Bose–Hubbard model on the honeycomb bilayer at fixed chemical potential: moment bootstrap

Each site of the infinite honeycomb bilayer (one layer directly above the other) holds any number of bosons, n = b†b. A site has 3 in-plane bonds and 1 interlayer bond.
H = −Σ_in-plane (b_i†b_j + h.c.) − Σ_interlayer (b_i†b_j + h.c.) + 6 Σ n_i(n_i − 1) − 4 Σ n_i.
Bound e, the lowest energy per site over all particle numbers.

Bounds and proved ranges are rounded outwards (lower ends down, upper ends up). Gaps come from the rounded bounds.

For a first lower bound, dropping (b_i − b_j)†(b_i − b_j) ≥ 0 from every bond leaves 6n(n − 1) − 8n on each site. For n = 0, 1, 2, … this convex function starts 0, −8, −4, 12, so e ≥ −8.

Trial states give the upper bounds −4.805 from a mean-field product with ⟨n⟩ = 1.01 and |⟨b⟩| = 0.80; −4.878 from a product of clusters of 4 sites.

The bootstrap works with the moments of a large periodic lattice's ground state, which stays a ground state when averaged over the space group, complex conjugation and the global phase. Let 1 be a neighbour of site 0 across an in-plane bond and 2 be a neighbour across an interlayer bond, and average over the choices. Then
e = −4⟨n⟩ + 6⟨b†²b²⟩ − 3⟨b₀†b₁⟩ − ⟨b₀†b₂⟩.
Minimizing this under constraints that the ground state obeys gives a lower bound. For any operators O, the matrix ⟨O†O′⟩ is positive (positivity), and ⟨[H, O]⟩ = 0 (stationarity). As no O can lower the energy, the matrix G(O, O′) = ½⟨O†[H, O′] + O′†[H, O]⟩ is positive too (stability). For example,
G(b, b) = 4⟨n⟩ − 12⟨b†²b²⟩ + 3⟨b₀†b₁⟩ + ⟨b₀†b₂⟩
G(b†, b†) = −4 + 20⟨n⟩ + 12⟨b†²b²⟩ − 3⟨b₀†b₁⟩ − ⟨b₀†b₂⟩
G(n, n) = 3⟨b₀†b₁⟩ + ⟨b₀†b₂⟩
G(b², b²) = −4⟨b†²b²⟩ − 24⟨b†³b³⟩ + 6⟨b₀†²b₀b₁⟩ + 2⟨b₀†²b₀b₂⟩
G(b†b², b†b²) = −8⟨b†²b²⟩ − 32⟨b†³b³⟩ − 12⟨b†⁴b⁴⟩ + 6⟨b₀†²b₀b₁⟩ + 2⟨b₀†²b₀b₂⟩ + 3⟨b₀†³b₀²b₁⟩ + ⟨b₀†³b₀²b₂⟩
G(b†², b†²) = 8 + 160⟨n⟩ + 148⟨b†²b²⟩ + 24⟨b†³b³⟩ − 12⟨b₀†b₁⟩ − 4⟨b₀†b₂⟩ − 6⟨b₀†²b₀b₁⟩ − 2⟨b₀†²b₀b₂⟩
G(b, b†b²) = −8⟨b†²b²⟩ − 12⟨b†³b³⟩ + 3⟨b₀†²b₀b₁⟩ + ⟨b₀†²b₀b₂⟩

The first rung is positivity for the operators 1, b₀², b₀³, and b, b† and n on site 0 and its 4 neighbours. Later rungs add stationarity and stability, which grow with the moments in use, and these groups of operators with their adjoints (not counting any that the first rung has):
hops (8 operators): b_i†b_j, n_j on bonds at site 0
far (48 operators): b within three steps
two-step (30 operators): b_i†b_k for two-step paths that contain site 0
cubics (42 operators): b_i, n_i b_i, n_i b_j, b_i†b_j² on the hops' bonds
pairs (17 operators): b_i², b_i b_j there
quartics (25 operators): b_i†²b_i², b_i†²b_i b_j, n_i n_j there
integers: ⟨O†(n₀ − m)(n₀ − m − 1)O′⟩ is positive, for m = 0…3 and O of degree 2 or less
Each dual certificate is checked in interval arithmetic. Its residual is controlled by a priori bounds ⟨b†ᵏbᵏ⟩ ≤ 1.7, 1.2, 0.59, 0.43, … for k = 1, 2, …, which follow from G(bᵏ, bᵏ) ≥ 0.

Each row keeps the earlier constraints. Where there was a choice, the first column shows the gap that each candidate would leave, and the best was taken. Gaps to −4.878 are relative to the size of the best trial state's hopping energy, which is 2.60.
gap if added | added | moments | largest matrix | e ≥ | gap | seconds (other candidates excluded)
– | first rung | 11 | 6 | −8.167 | 127% | 0.03
– | stationarity and stability | 18 | 6 | −8.167 | 127% | 0.02
hops 30%, far 127%, two-step 73%, cubics 33%, pairs 127%, quartics 102%, integers 120% | hops | 74 | 14 | −5.649 | 30% | 0.03
far 30%, two-step 24%, cubics 22%, pairs 26%, quartics 19%, integers 30% | quartics | 171 | 39 | −5.377 | 19% | 0.1
far 19%, two-step 15%, cubics 17%, pairs 19%, integers 18% | two-step | 337 | 69 | −5.264 | 15% | 0.3
far 15%, cubics 12%, pairs 14%, integers 14% | cubics | 505 | 69 | −5.201 | 12% | 0.7
far 9.7%, pairs 12%, integers 12% | far | 857 | 69 | −5.131 | 9.7% | 3
pairs 9.6%, integers 9.5% | integers | 871 | 69 | −5.125 | 9.5% | 4
– | pairs | 871 | 69 | −5.124 | 9.5% | 3
The last rung has 104 stationarity equations. Its gap is 22% without stability, 14% without cubics, 13% without hops, 13% without quartics, 12% without far, 12% without two-step, 9.6% without stationarity, 9.6% without integers and still 9.5% without pairs.

Some optimal moments of the first and last rungs follow. They are uncertified, and quantities at an optimum use their unrounded values. Extremizing a moment on the last rung, with the energy held below the best trial state's, proves a range for it. A dash marks a first-rung moment that isn't in e.
moment | first rung | last rung | proved range
⟨n⟩ | 1.17 | 1.03 | 0.91 to 1.12
⟨b†²b²⟩ | 0.19 | 0.28 | 0.12 to 0.39
⟨b₀†b₁⟩ | 1.17 | 0.67 | 0.40 to 0.78
⟨b₀†b₂⟩ | 1.17 | 0.68 | 0.31 to 0.80
⟨n₀n₁⟩ | – | 1.01 | 0.78 to 1.20
⟨b†³b³⟩ | – | 0.022 | 0.002 to 0.036
At the last optimum, G(b, b†b²)² ≤ G(b, b) G(b†b², b†b²) reads 0.768² ≤ 3.46 × 0.732. The bounds leave open whether the density is exactly 1. Maximizing e under the same constraints, with no trial state, gives e ≤ −3.661. In all, −5.124 ≤ e ≤ −4.878. Fitted to the last rung's moments, the operator A ≈ b₀ + 2.28n₀b₀ − 0.49 Σ_in-plane b_j − 0.49 Σ_interlayer b_j + 0.047n₀ Σ_in-plane b_j + 0.054n₀ Σ_interlayer b_j − 0.25 Σ_in-plane n_j b_j − 0.23 Σ_interlayer n_j b_j has ⟨A†A⟩ = 0.0052 before rounding, against 1.0 for its first term alone, so its square is a nearly tight constraint.

With stationarity, stability, hops, quartics and two-step added, at other chemical potentials:
coefficient of Σ n | e ≥ | trial state's e | ⟨n⟩
2 | −0.54 | −0.40 | 0.23 to 0.59
−1 | −2.53 | −2.18 | 0.54 to 0.97
−7 | −8.63 | −8.25 | 0.99 to 1.45
−10 | −12.85 | −12.38 | 1.26 to 1.72